Is there a complete gap above band 1 of a face-centred cubic lattice with space group Fm3̄?

An atom in the infinite continuum has H = −∇² + V with

V = 15 cos x cos y cos z + 1.5 [cos(4x + 2z) + cos(4x − 2z) + cyclic].

Lengths are in units of a/2π and energies of (2πħ/a)²/2m, for a cube of side a. Reciprocal vectors G = (h, j, l) have integer entries that are all even or all odd, and |G|² = h² + j² + l². Bound Δ = min E₂(k) − max E₁(k), over the whole Brillouin zone of the primitive cell. “+ cyclic” adds the two images, under x → y → z → x, of all the terms before it in its sum.

Bounds are rounded outwards (lower ones down, upper ones up), and squared distances are rounded up. Percentages and bounds on Δ come from the printed numbers, unless marked “before rounding” or “by slope”.

Term by term V ≥ −(15×1 + 1.5×6) = −24, and subdividing the cell proves V ≥ v = −12.4. Treated as separate oscillators (uncertified), the wells give no gap above band 1, to the digits shown.

well at (in units of π) | per primitive cell | V | curvatures κ | quanta √(2κ) | lowest level
(0, 0.17, 0.78) | 12 | −12.3 | 6.37, 29.1, 40.0 | 3.57, 7.63, 8.94 | −2.2
(0.15, 0.15, 0.85) | 8 | −12.2 | 5.44, 5.44, 52.6 | 3.30, 3.30, 10.3 | −3.8
(1/2, 1/2, 1/2) | 2 | −9.0 | 60.0, 60.0, 60.0 | 11.0, 11.0, 11.0 | 7.5

Symmetry and time reversal leave 1/24 of the zone, a polyhedron with corners Γ = (0, 0, 0), L = (1/2, 1/2, 1/2), X = (1, 0, 0), K = (3/4, 3/4, 0), K′ = (3/4, 0, 3/4), W = (1, 1/2, 0) and W′ = (1, 0, 1/2), where |k|² ≤ 5/4. Plane waves up to a cutoff give upper bounds. On the rest H(k) ≥ d(G) = (|G| − |k|max)² − 12.4. If every d exceeds −3.3, subtracting Σ V|G⟩⟨G|V/(d + 3.3) over them (Schur) gives a lower matrix, whose levels below −3.3 are lower bounds at every k. Where a coarse search puts the edges, the two matrices give:

G² up to | waves | least d | E₁ at W | E₂ at X
8 | 27 | (√11 − 1.12)² − 12.4 ≈ −7.6 | ≤ −6.00, no lower bound | ≤ −1.37, no lower bound
16 | 65 | (√19 − 1.12)² − 12.4 ≈ −1.9 | [−10.36, −6.67] | [−9.55, −3.02]
27 | 169 | (√32 − 1.12)² − 12.4 ≈ 8.2 | [−6.93, −6.77] | [−3.57, −3.44]
40 | 283 | (√43 − 1.12)² − 12.4 ≈ 17.2 | [−6.853, −6.830] | [−3.511, −3.473]
56 | 459 | (√59 − 1.12)² − 12.4 ≈ 30.6 | [−6.8445, −6.8418] | [−3.4986, −3.4906]

With 459 waves, the symmetry points and corners show that Δ ≤ −3.49 + 6.85 = 3.36:

k | levels for V = 0 | E₁ | E₂
Γ | 0, 3 (×8) | [−6.86, −6.85] | [−3.40, −3.39]
L | 3/4 (×2) | [−6.85, −6.84] | [−3.50, −3.48]
X | 1 (×2) | [−6.85, −6.84] | [−3.50, −3.49]
W | 5/4 (×4) | [−6.85, −6.84] | [−3.48, −3.46]
K | 9/8 (×3) | [−6.85, −6.84] | [−3.49, −3.47]

In between, use that H(k) − |k|² is affine in k. Cut the domain into eight cells and freeze the lowest state of each centre. Its energy is at least E₁ and convex in k, so the corners prove E₁ ≤ −6.45:

corners (worst 6 cells) | top Ritz value there
Γ, X, (1/2, 1/4, 0), W′ | −6.45, −6.67, −6.78, −6.55
Γ, L, (1/2, 1/4, 0), W′ | −6.51, −6.68, −6.78, −6.49
Γ, L, K, (1/2, 1/4, 0) | −6.51, −6.68, −6.58, −6.81
Γ, L, K′, (1/2, 0, 1/4) | −6.51, −6.68, −6.58, −6.81
(1/2, 1/4, 0), L, W, W′ | −6.71, −6.68, −6.68, −6.61
(1/2, 1/4, 0), X, W, W′ | −6.68, −6.77, −6.71, −6.65

For E₂, cut the domain afresh, and in each cell add to the lower matrix a large multiple of the projector on the centre's lowest state. That has rank one, so the least eigenvalue μ is still at most E₂. For any point c, μ − |k − c|² is concave in k, so its least value at the corners bounds the whole cell. With rounded entries this gives E₂ ≥ −4.07:

corners (worst 6 cells) | μ there | c | squared distance to c | least difference
Γ, L, (1/2, 1/4, 0), W′ | −3.71, −3.63, −3.49, −3.79 | (0.53, 0, 0.27) | 0.36, 0.31, 0.14, 0.28 | −4.07
Γ, X, (1/2, 1/4, 0), W′ | −3.77, −3.65, −3.49, −3.73 | (0.48, 0, 0.24) | 0.29, 0.33, 0.13, 0.34 | −4.07
Γ, L, K, (1/2, 1/4, 0) | −3.71, −3.63, −3.70, −3.46 | (0.37, 0.37, 0) | 0.28, 0.29, 0.29, 0.04 | −3.99
Γ, L, K′, (1/2, 0, 1/4) | −3.71, −3.63, −3.70, −3.46 | (0.37, 0, 0.37) | 0.28, 0.29, 0.29, 0.04 | −3.99
(1/2, 1/4, 0), L, W, W′ | −3.57, −3.58, −3.62, −3.67 | (0.86, 0.27, 0.32) | 0.24, 0.22, 0.18, 0.13 | −3.81
(1/2, 1/4, 0), X, W, W′ | −3.60, −3.54, −3.58, −3.63 | (0.83, 0.18, 0.23) | 0.17, 0.12, 0.19, 0.14 | −3.77

Conversely, E₁ ≥ −6.8445 at W and E₂ ≤ −3.4906 at X, so Δ ≤ 3.3539. The slack is the distance to that, as a share of its size. Now bisect the worst cell repeatedly, each half keeping its parent's bound if that is better. Here the corner values and distances aren't rounded. For comparison, the last column uses only that √(E + 12.4) has slope at most 1 in k, with at least as many cells.

cells | max E₁ ≤ | min E₂ ≥ | Δ ≥ | slack | time | Δ ≥, by slope
4 + 4 | −6.26 | −4.13 | 2.13 | 36% | 0.6 s | −4.88
8 + 8 | −6.45 | −4.06 | 2.39 | 29% | 1.6 s | −3.47
40 + 40 | −6.72 | −3.64 | 3.08 | 8.2% | 9.1 s | −0.43
200 + 200 | −6.804 | −3.528 | 3.276 | 2.3% | 45 s | 1.23
800 + 800 | −6.829 | −3.502 | 3.327 | 0.80% | 170 s | 2.01

So 3.327 ≤ Δ ≤ 3.3539, and the gap is complete. Before rounding, the cutoff's uncertainty in the two levels behind the upper bound makes up 41% of this interval. The cells that could still hold the edges are too spread out to locate them.

The same proof at other depths gives:

V scaled by | max E₁ | min E₂ | Δ
0.25 | [−0.20, −0.17] | [0.76, 0.77] | [0.93, 0.97]
0.5 | [−2.22, −2.18] | [−0.03, −0.02] | [2.15, 2.20]
0.75 | [−4.47, −4.43] | [−1.54, −1.52] | [2.89, 2.95]
1 | [−6.8445, −6.829] | [−3.502, −3.4906] | [3.327, 3.3539]